Four electrons on a sphere

Four electrons move on a continuous sphere of radius R = 0.5 bohr. In units of R and ħ²/mR², and with angular momenta l, H = Σ½lᵢ² + ΣV over six pairs, with V = 0.5/r along the chord r. E is the lowest level of symmetry ³Pᵉ.

Bounds are rounded outwards (lower ones down, upper ones up). Gaps come from the printed numbers.

Shells l = 0, 1, 2, 3, … have energies 0, 1, 3, 6, … This symmetry first occurs in the configuration s²p², and has 1, 1, 3, 1, 6, 3, 6, … multiplets at kinetic energies 2, 4, 5, 6, 8, 9, 10, … So r ≤ 2 gives E ≥ 2 + 6 × 0.25 = 3.5.

In Legendre polynomials 1/r = ΣPₖ and r = 4/3 − (4/5)P₁ − (4/21)P₂ − … By exchange symmetry and angular momentum J, that state and the first of some other symmetries have these numbers of pairs.
pair | J | ⟨1/r⟩ = ⟨P₀⟩ + ⟨P₁⟩ + … | ⟨r⟩ | ³Pᵉ | ¹Sᵉ | ¹Dᵉ | ³P°
s², symmetric | 0 | 1 | 4/3 | 1 | 1 | 1 | 0
sp, antisymmetric | 1 | 1 − 1/3 = 2/3 | 8/5 | 3 | 3 | 3 | 5/2
sp, symmetric | 1 | 1 + 1/3 = 4/3 | 16/15 | 1 | 1 | 1 | 1/2
p², antisymmetric | 1 | 1 + 0 − 1/5 = 4/5 | 48/35 | 1 | 0 | 0 | 3/2
p², symmetric | 0 | 1 + 0 + 2/5 = 7/5 | 44/35 | 0 | 1 | 0 | 2/3
p², symmetric | 2 | 1 + 0 + 1/25 = 26/25 | 232/175 | 0 | 0 | 1 | 5/6
For ³Pᵉ, first order is 2 + 0.5 × (1.0000 + 2.0000 + 1.3333 + 0.8000), so E ≤ 4.567. Bazley's V ≥ Π(ΠV⁻¹Π)⁻¹Π, with Π projecting on this configuration, puts 1/⟨r⟩ for ⟨1/r⟩, giving 2 + 0.5 × (0.7500 + 1.8750 + 0.9375 + 0.7292) ≈ 4.146, but the untouched levels start at 4, so only that much is proved.

Projecting V + c on all products under a kinetic cut leaves the others above cut − 6c. For example 1/(V + 3.4) ≈ 0.259 − 0.0261P₁ − 0.0210P₂ − 0.0174P₃ − … Against Rayleigh–Ritz there, relative to the Coulomb shift 2.49:
cut | multiplets | c | lower | upper | gap | time
5 | 2 | 0 | 4.196 | 4.554 | 14% | 10 ms
8 | 6 | 0.5 | 4.371 | 4.509 | 5.5% | 40 ms
13 | 24 | 1.4 | 4.423 | 4.491 | 2.7% | 0.15 s
18 | 60 | 2.2 | 4.440 | 4.486 | 1.8% | 0.49 s
25 | 138 | 3.4 | 4.448 | 4.485 | 1.5% | 2.2 s
At the last cut c = 0 would give 4.416. Altogether 4.448 ≤ E ≤ 4.485. In the trial state's main configurations, the projected (and trial) state has weight 0.984 (0.980) in s²p², 0.010 (0.012) in sp²d, 0.004 (0.005) in p⁴, 0.001 (0.001) in p²d² and 0.001 (0.001) in spdf, and its pairs average P₁ ≈ −0.143 (−0.146), P₂ ≈ −0.044 (−0.047) and P₃ ≈ −0.002 (−0.003).

The same method encloses those other symmetries' lowest levels.
symmetry | first in | first order | lowest level | against E
¹Sᵉ | s²p² | 2 + 0.5 × (1.0000 + 2.0000 + 1.3333 + 1.4000) ≈ 4.867 | [4.661, 4.737] | 0.176 to 0.289 above
¹Dᵉ | s²p² | 2 + 0.5 × (1.0000 + 2.0000 + 1.3333 + 1.0400) ≈ 4.687 | [4.534, 4.586] | 0.049 to 0.138 above
³P° | sp³ | 3 + 0.5 × (1.6667 + 0.6667 + 1.2000 + 0.9333 + 0.8667) ≈ 5.667 | [5.513, 5.577] | 1.028 to 1.129 above